Two electrons in an elliptic quantum dot

Two electrons in a trap with frequencies 1 and 1.8 have the relative Hamiltonian H = p² + ¼[x² + 3.24y²] + λ/r on ℝ², in oscillator units, with λ = 6. E₁ ≤ E₂ ≤ … are its triplet levels that are odd in x and even in y.

Bounds, including ρ, are rounded outwards (lower ones down, upper ones up). Gaps come from the printed numbers.

At λ = 0, the levels (i + ½) + 1.8(j + ½), with i odd and j even, begin with 2.4 at (1, 0), 4.4 at (3, 0), 6 at (1, 2), 6.4 at (5, 0), 8 at (3, 2), 8.4 at (7, 0) and 9.6 at (1, 4). The tangent 6/r ≥ 9/2.54 − 3r²/2.54³ takes 0.7323 off each squared trap frequency, leaving modes 0.5174 and 1.5836. So E₁ ≥ 5.111 from 3.5433 + 1.5 × 0.5174 + 0.5 × 1.5836 and E₂ ≥ 6.146 from 3.5433 + 3.5 × 0.5174 + 0.5 × 1.5836.

Trial functions are rᵏ cos lθ exp(−0.325r²), with θ the angle from the x axis and |l| ≤ k ≤ D. H sends rᵏ to (l² − k²)rᵏ⁻² + λrᵏ⁻¹ + (1.3k + 1.3)rᵏ + (0.3875 − 0.56 cos²θ)rᵏ⁺², and between l = 1, 3 and 5, cos²θ has diagonal 3/4, 1/2, 1/2 and couplings 1/4 and 1/4.

Levels rise with λ, and if Eₙ₊₁ ≥ ρ, a state with mean η < ρ and variance σ² proves Eₙ ≥ η − σ²/(ρ − η). So start from E₇ ≥ 9.6, and raise λ while the Ritz value of E₆ (D = 28) stays under that.
λ | Ritz values just below η | η − σ²/(ρ − η) | from here on
2.7 | 5.77, 7.24, 7.65, 9.05 | 9.5497 − (8.9×10⁻¹²)/(9.6 − 9.5497) | E₆ ≥ 9.549
3.9 | 4.60, 6.33, 7.75, 8.18 | 9.4853 − (7.1×10⁻¹⁴)/(9.549 − 9.4853) | E₅ ≥ 9.485
6 | 5.56, 7.24, 8.59 | 9.0635 − (6.6×10⁻¹³)/(9.485 − 9.0635) | E₄ ≥ 9.063

At λ = 6, take ρ = 9.063. On the lowest three Ritz vectors, each negative eigenvalue μ of H − ρ against (H − ρ)² gives one of Lehmann's lower bounds ρ + 1/μ, from E₃ down. E₁'s gap is relative to its Coulomb shift 3.16.
D | functions | E₃ | E₂ | E₁ | σ² for E₁ | gap | time
4 | 6 | [6.65, 9.03] | [5.49, 7.66] | [−19.53, 5.61] | 0.20 | 796% | 8 ms
6 | 12 | [7.89, 8.65] | [7.11, 7.31] | [5.5527, 5.5604] | 0.024 | 0.24% | 10 ms
8 | 20 | [8.49, 8.60] | [7.224, 7.249] | [5.55660, 5.55715] | 0.0019 | 0.017% | 10 ms
12 | 42 | [8.58646, 8.58700] | [7.24292, 7.24310] | [5.5569449, 5.5569467] | 5.8×10⁻⁶ | 5.7×10⁻⁵% | 20 ms
16 | 72 | [8.5869690, 8.5869709] | [7.24306763, 7.24306819] | [5.556946251, 5.556946255] | 1.1×10⁻⁸ | 1.3×10⁻⁷% | 40 ms
For E₁ alone, ρ = 6.146 would have served too. E₁'s trial state has weights 0.8704, 0.1206, 0.0085, 0.0004 in l = 1, 3, 5, 7, and under 0.0001 in each other l.